One electron in F₃C³²⁺, with neighbouring nuclei 0.5 bohr apart

Nuclei of charges 6, 9, 9 and 9 are fixed with the last three 0.5 bohr from the first, along perpendicular axes. In atomic units and in the continuum, an electron has h = −∇²/2 − Σ Zₖ/rₖ. Bound its lowest level E.

Final and intermediate bounds are rounded outwards (lower ones down, upper ones up), with their coefficients rounded in the safe direction and distances between nuclei down. Gaps come from the printed bounds.

1. The united atom. With kinetic shares 2/11, 3/11, 3/11, 3/11, h is an average of atoms of charge 33, so E ≥ −33²/2 = −544.5.

2. One function on each nucleus. With K = (κ² − ∇²)/2, each 1/rₖ is K/κ on e^(−κrₖ) and at most K/(2κ) on its K-orthogonal complement (Coulomb Sturmians). In K's inner product their normalized overlap is S = (1 + κd)e^(−κd) at distance d. So h's nth level is at least −κ²/2 if Σ Zₖ + λₙ ≤ 2κ, where λₙ is the nth largest eigenvalue of SₖₗZₗ.
At κ = 21.1, S is at most 0.0004 (d = 0.5) and 0.0001 (d = 0.5√2), and λ₁ is at most the largest row sum with the weights 0.01, 1, 1, 1:
nucleus 1: 6 + (27·0.0004)/0.01 = 7.08
nuclei 2, 3 and 4: 9 + 0.06·0.0004 + 18·0.0001 ≤ 9.002
As 33 + 9.002 ≤ 2·21.1, E ≥ −21.1²/2 ≥ −222.61.

3. A ball around each nucleus. For any vector field F, −∇² ≥ div F − F². Take F outward, of size Z(1 − x²) with x = r/a, in disjoint balls of radius a, and zero outside. In a ball that leaves the potential −W, with W ≤ Z²(1 − x²)²/2 + 2Zx/a + Σ Zₖ/(dₖ − ax), summed over the other nuclei at distances dₖ. That sum is convex, so it lies below its chord. The resulting quartic is convex for x ≥ 0.6, and below that x² − x⁴/2 ≥ 0.82x². Outside the balls the attraction is harmonic, so it peaks on a surface, where it's below W. Hence E ≥ −max W.
Nucleus 1, a = 0.2: the chord runs from 27/0.5 = 54 to 27/0.3 = 90, so
W ≤ 72 + 96x − 36x² + 18x⁴ ≤ max(72 + 0.6·96 − 0.36·29.52, 150) = 150.
Nuclei 2, 3 and 4, a = 0.3: the chord runs from 6/0.5 + 18/0.7071 ≤ 37.46 to 6/0.2 + 18/0.4071 ≤ 74.22, so
W ≤ 77.96 + 96.76x − 81x² + 81x⁴/2 ≤ max(77.96 + 0.6·96.76 − 0.36·66.42, 134.22) = 134.22.
So E ≥ −150.

4. A trial state. Put e^(−s) at nucleus 2, with s = 9r. Its kinetic energy is (1/2)·9², and its potential is 9·v(s), with v = 1/s − (1/s + 1)e^(−2s).
Charge 9 at the centre: v = 1.
Charge 6 at distance 0.5: s = 4.5 and v ≥ 0.22207.
Charge 18 at distance 0.5√2: s ≤ 6.3640 and v ≥ 0.15713.
So E ≤ (1/2)·9² − 9·(9 + 6·0.22207 + 18·0.15713) ≤ −77.94.

Result: −150 ≤ E ≤ −77.94. Relative to the trial state's total binding, 77.94, the gaps are 599% (united atom), 186% (Sturmians) and 92.5% (balls). A Gaussian basis gives −82.08 (uncertified), 67.92 above the lower bound and 4.14 below the upper. The nuclei repel by 162/0.5 + 243/(0.5√2) ≥ 667.65, so the total is at least 517.65, above the −81/2 of separated nuclei.

Second case. Nuclei of charges 6, 9, 9 and 9 are fixed with the last three 1.65 bohr from the first, along perpendicular axes.

1. The united atom. As in the last case.

2. A ball around each nucleus.
Nucleus 1, a = 0.7425: the chord runs from 27/1.65 ≤ 16.37 to 27/0.9075 ≤ 29.76, so
W ≤ 34.37 + 29.56x − 36x² + 18x⁴ ≤ max(34.37 + 29.56²/(4·29.52), 45.93) = 45.93.
Nuclei 2, 3 and 4, a = 0.9075: the chord runs from 6/1.65 + 18/2.333 ≤ 11.36 to 6/0.7425 + 18/1.4255 ≤ 20.71, so
W ≤ 51.86 + 29.19x − 81x² + 81x⁴/2 ≤ max(51.86 + 29.19²/(4·66.42), 40.55) ≤ 55.07.
So E ≥ −55.07.

3. A trial state. Put e^(−s) at nucleus 2, with s = 9r. Its kinetic energy is (1/2)·9², and its potential is 9·v(s), with v = 1/s − (1/s + 1)e^(−2s).
Charge 9 at the centre: v = 1.
Charge 6 at distance 1.65: s = 14.85 and v ≥ 0.067340.
Charge 18 at distance 1.65√2: s ≤ 21.002 and v ≥ 0.047614.
So E ≤ (1/2)·9² − 9·(9 + 6·0.067340 + 18·0.047614) ≤ −51.84.

Result: −55.07 ≤ E ≤ −51.84. Relative to the trial state's total binding, 51.84, the gaps are 950% (united atom) and 6.2% (balls). The nuclei repel by 162/1.65 + 243/(1.65√2) ≥ 202.31, so the total is at least 147.24, above the −81/2 of separated nuclei.

Third case. Nuclei of charges 6, 9, 9 and 9 are fixed with the last three 2 bohr from the first, along perpendicular axes.

1. The united atom. As in the last case.

2. A ball around each nucleus.
Nucleus 1, a = 0.9: the chord runs from 27/2 = 13.5 to 27/1.1 ≤ 24.55, so
W ≤ 31.5 + 24.39x − 36x² + 18x⁴ ≤ max(31.5 + 24.39²/(4·29.52), 37.89) = 37.89.
Nuclei 2, 3 and 4, a = 1.1: the chord runs from 6/2 + 18/2.828 ≤ 9.365 to 6/0.9 + 18/1.728 ≤ 17.09, so
W ≤ 49.865 + 24.09x − 81x² + 81x⁴/2 ≤ max(49.865 + 24.09²/(4·66.42), 33.455) ≤ 52.05.
So E ≥ −52.05.

3. A trial state. Put e^(−s) at nucleus 2, with s = 9r. Its kinetic energy is (1/2)·9², and its potential is 9·v(s), with v = 1/s − (1/s + 1)e^(−2s).
Charge 9 at the centre: v = 1.
Charge 6 at distance 2: s = 18 and v ≥ 0.055555.
Charge 18 at distance 2√2: s ≤ 25.456 and v ≥ 0.039283.
So E ≤ (1/2)·9² − 9·(9 + 6·0.055555 + 18·0.039283) ≤ −49.86.

Result: −52.05 ≤ E ≤ −49.86. Relative to the trial state's total binding, 49.86, the gaps are 992% (united atom) and 4.4% (balls). The nuclei repel by 162/2 + 243/(2√2) ≥ 166.91, so the total is at least 114.86, above the −81/2 of separated nuclei.